How strongly is ⁶⁹Ga⁺–¹³²Xe bound?

Let ρ = r/(3.2 Å) > 0 be the scaled separation in ⁶⁹Ga⁺–¹³²Xe, and u = 1/ρ. At rotational quantum number J, in cm⁻¹,

H = −B d²/dρ² + BJ(J + 1)u² + V, B = 0.03637, V = −2810u⁴ + 6820u⁶ − 37490u⁸ + 57090u¹⁰ − 32870u¹² + 6740u¹⁴.

B belongs to the reduced mass 45.27 daltons. V was fitted to counterpoise-corrected CCSD(T) energies in a diffuse triple-zeta basis from 2.6 to 7.8 Å (rms error 0.6% of the depth), so its coefficients are not the true long-range constants. The rounded numbers define H, whose continuum starts at 0.

Bound the lowest energy E at J = 0, and find the highest J at which H has a negative eigenvalue. All claims are about this model, not about experiment.

Bounds, including the tabulated min U and any figure marked "at least" or "at most", are rounded outwards (lower ones down, upper ones up). The percentages below come from the printed numbers.

V is lowest at u = 0.9939 (r = 3.220 Å), so E ≥ −2521.75. The harmonic quantum there is 81.59. For any W(u), H = B(−d/dρ + W)(d/dρ + W) + U at J = 0, with U = V − 0.03637(W² + u² dW/du), so E ≥ min U. The wall 6740u¹⁴ keeps U bounded below only if W has degree at most 7, with a top coefficient of at most 431 in size. With a constant and one power, the bounds and their slack (the distance to the best upper bound below, −2481.1505) are:

W | min U | slack/zero-point energy (40.6)
260 − 260u | −2513 | 78%
260 − 266u² | −2504 | 56%
261 − 268u³ | −2494 | 32%
242.3 − 249.7u⁴ | −2486.8 | 14%
168 − 174u⁵ | −2492 | 27%
118 − 123u⁶ | −2497 | 39%
84 − 87u⁷ | −2501 | 49%

The best of these has U ≈ −2135.257 + 1590.938u⁴ + 36.326u⁵ + 6820.000u⁶ − 39757.673u⁸ + 57090.000u¹⁰ − 32870.000u¹² + 6740.000u¹⁴, with minima −2135.26 at u = 0, −2486.71 at u = 0.99 and −2480.75 at u = 1.26. Each row below adds the power for which the search found the highest bound (the time is for its last solution alone):

added | W | min U | slack | time
u⁷ | 261.4 − 282.4u⁴ + 13u⁷ | −2485.3 | 10% | 200 ms
u | 70.8213 + 382.659u − 568.6285u⁴ + 106.177u⁷ | −2481.1540 | 0.0086% | 300 ms

From above, ρ^1131 exp(−1121.6ρ) has ⟨uⁿ⟩ = 2243.2ⁿ(2262 − n)!/2262!. Its kinetic energy is 20.2357 and ⟨V⟩ = −2724.9621 + 6530.0878 − 35505.8930 + 53575.4628 − 30619.4724 + 6243.4109, so E ≤ −2481.130. With the same exponential, Ritz's method gives −2481.1504 with ρ^1130 to ρ^1133 and −2481.1505 with ρ^1128 to ρ^1137. The dissociation energy of ⁶⁹Ga⁺–¹³²Xe thus lies in [2481.1505, 2481.1540] cm⁻¹, at least 98.3% of the well's depth. The harmonic level, min V plus half the quantum or −2480.955, is too high by at least 0.19.

Rotation unbinds the pair once 0.03637J(J + 1) + U/u² ≥ 0 everywhere. With W = 0, V/u² ≥ −2726.042, which rules out J ≥ 274. With W = −250.5099u + 2341.5994u² − 4478.99087u³ + 4993.9271u⁴ − 4066.9526u⁵ + 1425.01407u⁶ − 40.7897u⁷,

U/u² ≈ −2273.2959 + 42498.5074u − 283357.7741u² + 853170.5629u³ − 1646785.7533u⁴ + 2345401.8458u⁵ − 2513005.6889u⁶ + 1948573.8826u⁷ − 1075411.0476u⁸ + 436379.2959u⁹ − 118792.1120u¹⁰ + 4228.0777u¹¹ + 6679.4876u¹² ≥ −2694.1633,

and 0.03637·272·273 = 2700.69072 rules out J ≥ 272. At J = 271, 60 powers of ρ give an energy of at most −11.2. So the last bound rotational level of ⁶⁹Ga⁺–¹³²Xe has J = 271.

Gaps and ratios use the printed bounds unless stated. Intermediate decimals and uncertified values are each rounded from full precision, but the harmonic level uses the printed min V and quantum. The final lower bound is that of the W with 4 adjustable terms.